Ising model on the pyrochlore lattice, with J₁, J₂, J₃, J₃′, J₄ and h

The infinite pyrochlore lattice has sites (0,0,0), (1,1,0), (1,0,1), (0,1,1), repeated with periods (2,2,0), (2,0,2) and (0,2,2), with metric R² = x² + y² + z². Each site has a spin σ = ±1, and H = Σ J σᵢσⱼ − Σ h σᵢ, counting each pair once, with couplings labelled by symmetry class.

class | R² | example | pairs per site
1 | 2 | (0,0,0) to (1,1,0) | 3
2 | 6 | (0,0,0) to (2,−1,1) | 6
3 | 8 | (0,0,0) to (−2,2,0), no site at its midpoint | 3
3′ | 8 | (0,0,0) to (2,2,0), a site at its midpoint | 3
4 | 10 | (0,0,0) to (−3,1,0) | 6

Bound the ground-state energy per site, E₀, for (J₁, J₂, J₃, J₃′, J₄, h) = (3, −1, −2, 1, −1, 1), (4, 1, 1, −1, −1, 1) and (20, −6, 2, 7, −3, 2).

With spatial averages M = ⟨σ⟩ and C = ⟨σᵢσⱼ⟩, the energy per site is E = 3J₁C₁ + 6J₂C₂ + 3J₃C₃ + 3J₃′C₃′ + 6J₄C₄ − hM. An inequality that holds in every state of a small cluster can be averaged over all the cluster's symmetry images. That makes it a linear constraint on these moments in any configuration, periodic or not. Below, a, b, c, … are the values on a cluster's sites, in order, and brackets give the classes of their pairs. Each step adds a constraint that the last optimum violates, and minimizes E again. The steps were picked from a wider search, with the final certificate known.

For (3, −1, −2, 1, −1, 1), E = −M + 9C₁ − 6C₂ − 6C₃ + 3C₃′ − 6C₄. Term by term, E ≥ −31 at the moments (M, C₁, C₂, C₃, C₃′, C₄) = (1, −1, 1, 1, −1, 1).
On the pair a (0,0,0), b (2,2,0) [in class 3′], L₁ = ⟨(1−a)(1−b)⟩ = 1 − 2M + C₃′ ≥ 0. It was −2 at the last optimum; now linear programming gives E ≥ −30 at (0, −1, 1, 1, −1, 1).
On the right triangle a (2,−2,0), b (0,0,0), c (1,0,1) [bc in class 1; ac in 2; ab in 3], ⟨(b+c−a)²⟩ = 3 + 2C₁ − 2C₂ − 2C₃ ≥ 1, as the sum is odd, so L₂ = 1 + C₁ − C₂ − C₃ ≥ 0. It was −2; now E ≥ −18 at (0, −1, 1, −1, −1, 1).
On (3,−1,0), (0,0,0), (2,2,0) [bc in 3′; ab, ac in 4], (b+c−a)² ≥ 1 gives L₃ = 1 + C₃′ − 2C₄ ≥ 0. It was −2; now E ≥ −13 at (1, −1, 1, −1, 1, 1).
On (0,0,0), (1,1,0), (2,−1,1) [ab in 1; ac, bc in 2], (a+b−c)² ≥ 1 gives L₄ = 1 + C₁ − 2C₂ ≥ 0. It was −2, but (1, −1, 0, 0, 1, 1) still reaches −13.
On (3,−1,0), (0,0,0), (1,1,0) [bc in 1; ac in 3; ab in 4], (b+c−a)² ≥ 1 gives L₅ = 1 + C₁ − C₃ − C₄ ≥ 0. It was −1; now E ≥ −12 at (0, −1, 0, 0, −1, 0).
On (0,0,0), (1,1,0), (2,2,0) [ab, bc in 1; ac in 3′], (a+b+c)² ≥ 1 gives L₆ = 1 + 2C₁ + C₃′ ≥ 0. It was −2; now E ≥ −31/3 at (1/3, −1/3, 1/3, 1/3, −1/3, 1/3).
On the regular tetrahedron a (0,0,0), b (1,1,0), c (1,0,1), d (0,1,1) [all pairs in class 1], ⟨(a+b+c+d−1)²⟩ = 5 − 8M + 12C₁ ≥ 1, so L₇ = 1 − 2M + 3C₁ ≥ 0. It was −2/3; now E ≥ −10 at (0, −1/3, 1/3, 1/3, −1/3, 1/3).
On a (2,−2,0), b (3,−1,0), c (0,0,0), d (1,1,0), e (1,0,1) [ab, cd, ce, de in 1; ae, be in 2; ac, bd in 3; ad, bc in 4], ⟨(c+d+e−a−b)²⟩ = 5 + 8C₁ − 4C₂ − 4C₃ − 4C₄ ≥ 1, so L₈ = 1 + 2C₁ − C₂ − C₃ − C₄ ≥ 0. It was −2/3; now E ≥ −9 at (0, 0, 1/2, 1/2, −1, 0).
The certificate is E + 9 = (1/2)L₁ + 3L₂ + (3/2)L₃ + 3L₈ + (1 + C₃′), in which no term is negative. From above, a search of periodic cells suggests σ = −1 only at (0,0,0), (−2,2,0), (3,3,0), (1,0,1), (0,1,1), (3,2,1), (2,3,1), (0,−2,2), (1,−1,2), (−2,0,2), (−1,1,2), (0,−1,3), (−1,0,3), (2,1,3), (1,2,3), (1,1,4), with periods (4,4,0), (4,0,4), (0,4,4) (32-site cell). Per cell 48 of 96, 96 of 192, 0 of 96, 96 of 96 and 96 of 192 pairs are antiparallel, and the moments are (0, 0, 0, 1, −1, 0), so E₀ = −9.
Relative to the ordering energy (a uniformly random configuration’s energy minus this one’s), 9, the gap went 244%, 233%, 100%, 44%, 44%, 33%, 15%, 11%, 0, and dropping one constraint reopens it to 5.6% (L₁), 11% (L₂), 33% (L₃) or 11% (L₈). The simpler choice of σ = +1 everywhere has moments (1, 1, 1, 1, 1, 1), so the certificate's nonzero term is 1 + C₃′ = 2, and it lies 2 above the lower bound.

For (4, 1, 1, −1, −1, 1), E = −M + 12C₁ + 6C₂ + 3C₃ − 3C₃′ − 6C₄. With L₁ to L₈, E ≥ −29 at (−1, −1, −1, −1, 1, 1).
On (0,0,0), (1,1,0), (1,0,1) [all pairs in class 1], (a+b+c)² ≥ 1 gives L₉ = 1 + 3C₁ ≥ 0. It was −2; now E ≥ −22 at (0, −1/3, −1, −1, 1, 1).
On (0,0,0), (−3,1,0), (0,1,1) [ac in 1; ab, bc in 4], (a−b+c)² ≥ 1 gives L₁₀ = 1 + C₁ − 2C₄ ≥ 0. It was −4/3; now E ≥ −18 at (0, −1/3, −1, −1, 1, 1/3).
On (2,2,0), (1,0,1), (3,1,2) [all pairs in class 2], (a+b+c)² ≥ 1 gives L₁₁ = 1 + 3C₂ ≥ 0. It was −2; now E ≥ −14 at (0, −1/3, −1/3, −1, 1, 1/3).
On (0,0,0), (2,2,0), (2,0,2) [bc in 3; ab, ac in 3′], (b+c−a)² ≥ 1 gives L₁₂ = 1 + C₃ − 2C₃′ ≥ 0. It was −2; now E ≥ −11 at (0, −1/3, −1/3, −1, 0, 1/3).
On (0,0,0), (−2,2,0), (−2,0,2) [all pairs in class 3], (a+b+c)² ≥ 1 gives L₁₃ = 1 + 3C₃ ≥ 0. It was −2; now E ≥ −10 at (0, −1/3, −1/3, −1/3, 1/3, 1/3).
On a (1,1,0), b (2,2,0), c (1,0,1), d (0,1,1), e (2,0,2) [ab, ac, ad, cd, ce in 1; ae, bc, bd, de in 2; be in 3], ⟨(a+b+c+d+e)²⟩ = 5 + 10C₁ + 8C₂ + 2C₃ ≥ 1, so L₁₄ = 2 + 5C₁ + 4C₂ + C₃ ≥ 0. It was −4/3; now E ≥ −8 at (2/5, −1/15, −1/3, −1/3, 1/3, 7/15).
The certificate is E + 8 = (1/2)L₇ + 3L₁₀ + (3/2)L₁₂ + (3/2)L₁₄. Take σ = −1 only at (0,0,0), (2,2,0), (1,5,0), (0,1,1), (3,2,1), (1,4,1), (1,3,2), (0,3,3), with periods (2,0,2), (2,4,−2), (−2,4,2) (16-site cell). Per cell 32 of 48, 48 of 96, 32 of 48, 16 of 48 and 32 of 96 pairs are antiparallel, and the moments are (0, −1/3, 0, −1/3, 1/3, 1/3), so E₀ = −8.
Relative to the ordering energy, 8, the gap went 263%, 175%, 125%, 75%, 38%, 25%, 0, and dropping one constraint reopens it to 9.7% (L₇), 28% (L₁₀), 25% (L₁₂) or 25% (L₁₄). The simpler choice of σ = −1 only where z ≡ 0 mod 3 (12-site cell) has moments (1/3, 1/9, −1/3, 1/9, 1/9, 5/9), so the certificate's nonzero terms are L₇ = 2/3, L₁₂ = 8/9 and L₁₄ = 4/3, and it lies (1/2)·(2/3) + (3/2)·(8/9) + (3/2)·(4/3) = 11/3 above the lower bound.

For (20, −6, 2, 7, −3, 2), E = −2M + 60C₁ − 36C₂ + 6C₃ + 21C₃′ − 18C₄. With L₁ to L₁₄, E ≥ −47 at (0, −1/3, 1/3, −1/3, −1/3, 1/3).
On a (3,0,−1), b (0,0,0), c (1,1,0), d (2,2,0), e (2,−1,1) [bc, cd in 1; ac, ad, ae, be, ce in 2; bd in 3′; ab, de in 4], ⟨(b+c+d−a−e)²⟩ = 5 + 4C₁ − 6C₂ + 2C₃′ − 4C₄ ≥ 1, so L₁₅ = 2 + 2C₁ − 3C₂ + C₃′ − 2C₄ ≥ 0. It was −2/3; now E ≥ −41 at (0, −1/3, 1/3, −1/3, −1/3, 0).
The certificate is E + 41 = (9/2)L₄ + 12L₆ + L₇ + (7/2)L₉ + 2L₁₃ + 9L₁₅. Take σ = −1 only at (0,0,0), (1,1,0), (2,0,2), (3,1,2), (1,2,3), (0,3,3), (1,0,5), (0,1,5), with periods (4,0,0), (0,4,0), (2,2,4) (16-site cell). Per cell 32 of 48, 32 of 96, 32 of 48, 32 of 48 and 48 of 96 pairs are antiparallel, which matches the optimum, so E₀ = −41.
Relative to the ordering energy, 41, the gap went 15%, 0, and dropping one constraint reopens it to 15% (L₄), 20% (L₆), 1.6% (L₇), 3.8% (L₉), 9.8% (L₁₃) or 15% (L₁₅). For general couplings the multipliers are (9J₄ − 6J₂)/2 on L₄, 3J₃′ + 3J₄ on L₆, h/2 on L₇, (2J₁ + 2J₂ − 4J₃′ − 3J₄ − h)/2 on L₉, J₃ on L₁₃ and −3J₄ on L₁₅. Varying J₃ alone, the proof holds for J₃ ≥ 0.

The searches whose results were kept took 2 s.